An atom without the Pauli principle: 23 bosons around a charge 34

In atomic units and in the continuum, 23 bosons of unit mass around a fixed charge 34 have H = Σ (pᵢ²/2 − 34/rᵢ) + Σ 1/rᵢⱼ, with 253 pairs. Bound the lowest energy E.

Final and intermediate bounds are rounded outwards (lower ones down, upper ones up), with their coefficients rounded in the safe direction. Gaps and percentages come from the printed numbers.

1. No repulsion. All 23 can be in 1s, so E ≥ −23·34²/2 = −13294.

2. Pair projections. Let Pᵢ project particle i on e^(−34r), outside which its energy is at least −289/2. Two particles in e^(−34r) have ⟨r₁₂⟩ = 35/544, so by Cauchy–Schwarz 1/rᵢⱼ ≥ (544/35)PᵢPⱼ. With n = Σ Pᵢ,
H ≥ −6647/2 − 867n/2 + (272/35)n(n − 1).
Raising n lowers this while n < 1785/64, so the worst n is 23: E ≥ −6647/2 − 19941/2 + 137632/35 = −327658/35 ≥ −9362.

3. Hulthén screening. With v = δ/(e^(δr) − 1), 23 bosons in the potential −34v have at least S = −(23/2)(34 − δ/2)² = −13294 + 391δ − 23δ²/8. A cloud with potential Q(1/r − v) turns p²/2 − 34/r into Q/34 of the screened operator plus 1 − Q/34 of the bare one, and each is filled separately. The kernel w = 1/r − v has a positive Fourier transform (Mathieu's inequality), and w(0) = δ/2. So the w-energy of 23 unit charges and a central −Q, self-energies included, isn't negative: Σ 1/rᵢⱼ ≥ QΣ w(rᵢ) − (23 + Q²)δ/4. Here and below, the rows show the best Q from a scan of integers, and a few others.
Q = 11: E ≥ (11/34)S − (23/34)·13294 − (23/4 + 121/4)δ ≥ −13294 + 90.5δ − 0.9302δ², at least −11093 for δ = 49.
Q = 16: E ≥ (8/17)S − (9/17)·13294 − (23/4 + 256/4)δ ≥ −13294 + 114.2δ − 1.353δ², at least −10885 for δ = 42.
Q = 23: E ≥ (23/34)S − (11/34)·13294 − (23/4 + 529/4)δ ≥ −13294 + 126.5δ − 1.945δ², at least −11238 for δ = 33.

4. Onsager's inequality with a fitted potential. The kernel (1 − e^(−μr))/r < 1/r is positive definite, and completing its square about a potential u(r)/r with u(0) = 0 gives Σ 1/rᵢⱼ ≥ Σ u(rᵢ)/rᵢ − ½∫(u′² + u″²/μ²)dr − 23μ/2. Choose a positive orbital φ with the cusp 34, and read off the Φ = u/r that makes it the ground state of p²/2 − 34/r + Φ. The rows are at and near φ's optimized power.
For φ = y^0.5·e^(−24r) with y = 1/(1 + 20r), the level is −288 and Φ = 440y + 150y². Then u′ = 290y² + 300y³, u″ = −20(580y³ + 900y⁴) and dr = −dy/(20y²), so
∫u′² = (290²/3 + 290·150 + 0.8·150²)/20 ≤ 4477, ∫u″² = 20·(0.8·290² + 4·290·150 + 36·150²/7) ≤ 7140000,
and μ = 90 gives E ≥ −23·288 − 4477/2 − 7140000/(2·90²) − 1035 ≥ −10339.
For φ = y·e^(−21r) with y = 1/(1 + 13r), the level is −220.5 and Φ = 442y + 169y². Then u′ = 273y² + 338y³, u″ = −13(546y³ + 1014y⁴) and dr = −dy/(13y²), so
∫u′² = (273²/3 + 273·169 + 0.8·169²)/13 ≤ 7218, ∫u″² = 13·(0.8·273² + 4·273·169 + 36·169²/7) ≤ 5084000,
and μ = 80 gives E ≥ −23·220.5 − 7218/2 − 5084000/(2·80²) − 920 ≥ −9998.
For φ = y²·e^(−18r) with y = 1/(1 + 8r), the level is −162 and Φ = 416y + 192y². Then u′ = 224y² + 384y³, u″ = −8(448y³ + 1152y⁴) and dr = −dy/(8y²), so
∫u′² = (224²/3 + 224·192 + 0.8·192²)/8 ≤ 11160, ∫u″² = 8·(0.8·224² + 4·224·192 + 36·192²/7) ≤ 3215000,
and μ = 70 gives E ≥ −23·162 − 11160/2 − 3215000/(2·70²) − 805 ≥ −10440.

5. A trial state. All 23 in e^(−ζr), where ⟨1/r₁₂⟩ = 5ζ/8, have ⟨H⟩ = 23ζ²/2 − 782ζ + 1265ζ/8. At ζ = 217/8, E ≤ −23·(217/8)²/2 ≤ −8461.

Result: −9362 ≤ E ≤ −8461. Relative to the trial energy's rise above step 1, 4833, the gaps are 18.6% (pair projections), 50.2% (Onsager, Hulthén cloud) and 31.8% (Onsager, fitted orbital). The best product state has −8541 (uncertified), 821 above the lower bound and 80 below the upper. For the power 1, the terms in μ come to about 1317, or 85.7% of that bound's gap of 1537.

Second case. 23 bosons of unit mass around a fixed charge 46 have H = Σ (pᵢ²/2 − 46/rᵢ) + Σ 1/rᵢⱼ, with 253 pairs.

1. No repulsion. All 23 can be in 1s, so E ≥ −23·46²/2 ≥ −24340.

2. Pair projections. Let Pᵢ project particle i on e^(−46r), outside which its energy is at least −529/2. Two particles in e^(−46r) have ⟨r₁₂⟩ = 35/736, so by Cauchy–Schwarz 1/rᵢⱼ ≥ (736/35)PᵢPⱼ. With n = Σ Pᵢ,
H ≥ −12167/2 − 1587n/2 + (368/35)n(n − 1).
Raising n lowers this while n < 2415/64, so the worst n is 23: E ≥ −12167/2 − 36501/2 + 186208/35 = −665482/35 ≥ −19020.

3. Hulthén screening. With v = δ/(e^(δr) − 1), 23 bosons in the potential −46v have at least S = −(23/2)(46 − δ/2)² = −24334 + 529δ − 23δ²/8.
Q = 11: E ≥ (11/46)S − (35/46)·24340 − (23/4 + 121/4)δ ≥ −24340 + 90.5δ − 0.6875δ², at least −21370 for δ = 66.
Q = 16: E ≥ (8/23)S − (15/23)·24340 − (23/4 + 256/4)δ ≥ −24340 + 114.2δ − δ², at least −21080 for δ = 57.
Q = 23: E ≥ (1/2)S − (1/2)·24340 − (23/4 + 529/4)δ ≥ −24340 + 126.5δ − 1.438δ², at least −21560 for δ = 44.

4. Onsager's inequality with a fitted potential. The kernel (1 − e^(−μr))/r < 1/r is positive definite, and completing its square about a potential u(r)/r with u(0) = 0 gives Σ 1/rᵢⱼ ≥ Σ u(rᵢ)/rᵢ − ½∫(u′² + u″²/μ²)dr − 23μ/2.
For φ = y^0.3·e^(−37r) with y = 1/(1 + 30r), the level is −684.5 and Φ = 603y + 175.5y². Then u′ = 427.5y² + 351y³, u″ = −30(855y³ + 1053y⁴) and dr = −dy/(30y²), so
∫u′² = (427.5²/3 + 427.5·175.5 + 0.8·175.5²)/30 ≤ 5353, ∫u″² = 30·(0.8·427.5² + 4·427.5·175.5 + 36·175.5²/7) ≤ 18150000,
and μ = 120 gives E ≥ −23·684.5 − 5353/2 − 18150000/(2·120²) − 1380 ≥ −20440.
For φ = y^0.7·e^(−33.4r) with y = 1/(1 + 18r), the level is −557.78 and Φ = 647.64y + 192.78y². Then u′ = 454.86y² + 385.56y³, u″ = −18(909.72y³ + 1156.68y⁴) and dr = −dy/(18y²), so
∫u′² = (454.86²/3 + 454.86·192.78 + 0.8·192.78²)/18 ≤ 10360, ∫u″² = 18·(0.8·454.86² + 4·454.86·192.78 + 36·192.78²/7) ≤ 12740000,
and μ = 100 gives E ≥ −23·557.78 − 10360/2 − 12740000/(2·100²) − 1150 ≥ −19800.
For φ = y·e^(−32r) with y = 1/(1 + 14r), the level is −512 and Φ = 644y + 196y². Then u′ = 448y² + 392y³, u″ = −14(896y³ + 1176y⁴) and dr = −dy/(14y²), so
∫u′² = (448²/3 + 448·196 + 0.8·196²)/14 ≤ 13250, ∫u″² = 14·(0.8·448² + 4·448·196 + 36·196²/7) ≤ 9932000,
and μ = 100 gives E ≥ −23·512 − 13250/2 − 9932000/(2·100²) − 1150 ≥ −20050.

5. A trial state. All 23 in e^(−ζr), where ⟨1/r₁₂⟩ = 5ζ/8, have ⟨H⟩ = 23ζ²/2 − 1058ζ + 1265ζ/8. At ζ = 313/8, E ≤ −23·(313/8)²/2 ≤ −17600.

Result: −19020 ≤ E ≤ −17600. Relative to the trial energy's rise above step 1, 6740, the gaps are 21.1% (pair projections), 51.6% (Onsager, Hulthén cloud) and 32.6% (Onsager, fitted orbital). The best product state has −17680 (uncertified). For the power 0.7, the terms in μ come to about 1790, or 81.4% of that bound's gap of 2200.

Third case. 23 bosons of unit mass around a fixed charge 69 have H = Σ (pᵢ²/2 − 69/rᵢ) + Σ 1/rᵢⱼ, with 253 pairs.

1. No repulsion. All 23 can be in 1s, so E ≥ −23·69²/2 = −109503/2 ≥ −54760.

2. Pair projections. Let Pᵢ project particle i on e^(−69r), outside which its energy is at least −4761/8. Two particles in e^(−69r) have ⟨r₁₂⟩ = 35/1104, so by Cauchy–Schwarz 1/rᵢⱼ ≥ (1104/35)PᵢPⱼ. With n = Σ Pᵢ,
H ≥ −109503/8 − 14283n/8 + (552/35)n(n − 1).
Raising n lowers this while n < 7245/128, so the worst n is 23: E ≥ −109503/8 − 328509/8 + 279312/35 ≥ −46780.

3. Onsager's inequality with a fitted potential. The kernel (1 − e^(−μr))/r < 1/r is positive definite, and completing its square about a potential u(r)/r with u(0) = 0 gives Σ 1/rᵢⱼ ≥ Σ u(rᵢ)/rᵢ − ½∫(u′² + u″²/μ²)dr − 23μ/2.
For φ = y^0.2·e^(−59.6r) with y = 1/(1 + 47r), the level is −1776.08 and Φ = 1002.04y + 265.08y². Then u′ = 736.96y² + 530.16y³, u″ = −47(1473.92y³ + 1590.48y⁴) and dr = −dy/(47y²), so
∫u′² = (736.96²/3 + 736.96·265.08 + 0.8·265.08²)/47 ≤ 9205, ∫u″² = 47·(0.8·736.96² + 4·736.96·265.08 + 36·265.08²/7) ≤ 74140000,
and μ = 200 gives E ≥ −23·1776.08 − 9205/2 − 74140000/(2·200²) − 2300 ≥ −48680.
For φ = y^0.4·e^(−57r) with y = 1/(1 + 30r), the level is −1624.5 and Φ = 1044y + 252y². Then u′ = 792y² + 504y³, u″ = −30(1584y³ + 1512y⁴) and dr = −dy/(30y²), so
∫u′² = (792²/3 + 792·252 + 0.8·252²)/30 ≤ 15320, ∫u″² = 30·(0.8·792² + 4·792·252 + 36·252²/7) ≤ 48810000,
and μ = 160 gives E ≥ −23·1624.5 − 15320/2 − 48810000/(2·160²) − 1840 ≥ −47820.
For φ = y^0.8·e^(−55.4r) with y = 1/(1 + 17r), the level is −1534.58 and Φ = 984.64y + 208.08y². Then u′ = 776.56y² + 416.16y³, u″ = −17(1553.12y³ + 1248.48y⁴) and dr = −dy/(17y²), so
∫u′² = (776.56²/3 + 776.56·208.08 + 0.8·208.08²)/17 ≤ 23370, ∫u″² = 17·(0.8·776.56² + 4·776.56·208.08 + 36·208.08²/7) ≤ 22980000,
and μ = 130 gives E ≥ −23·1534.58 − 23370/2 − 22980000/(2·130²) − 1495 ≥ −49160.

4. A trial state. All 23 in e^(−ζr), where ⟨1/r₁₂⟩ = 5ζ/8, have ⟨H⟩ = 23ζ²/2 − 1587ζ + 1265ζ/8. At ζ = 497/8, E ≤ −23·(497/8)²/2 ≤ −44380.

Result: −46780 ≤ E ≤ −44380. Relative to the trial energy's rise above step 1, 10380, the gaps are 23.1% (pair projections) and 33.1% (Onsager, fitted orbital). The best product state has −44460 (uncertified). For the power 0.4, the terms in μ come to about 2790, or 81.1% of that bound's gap of 3440.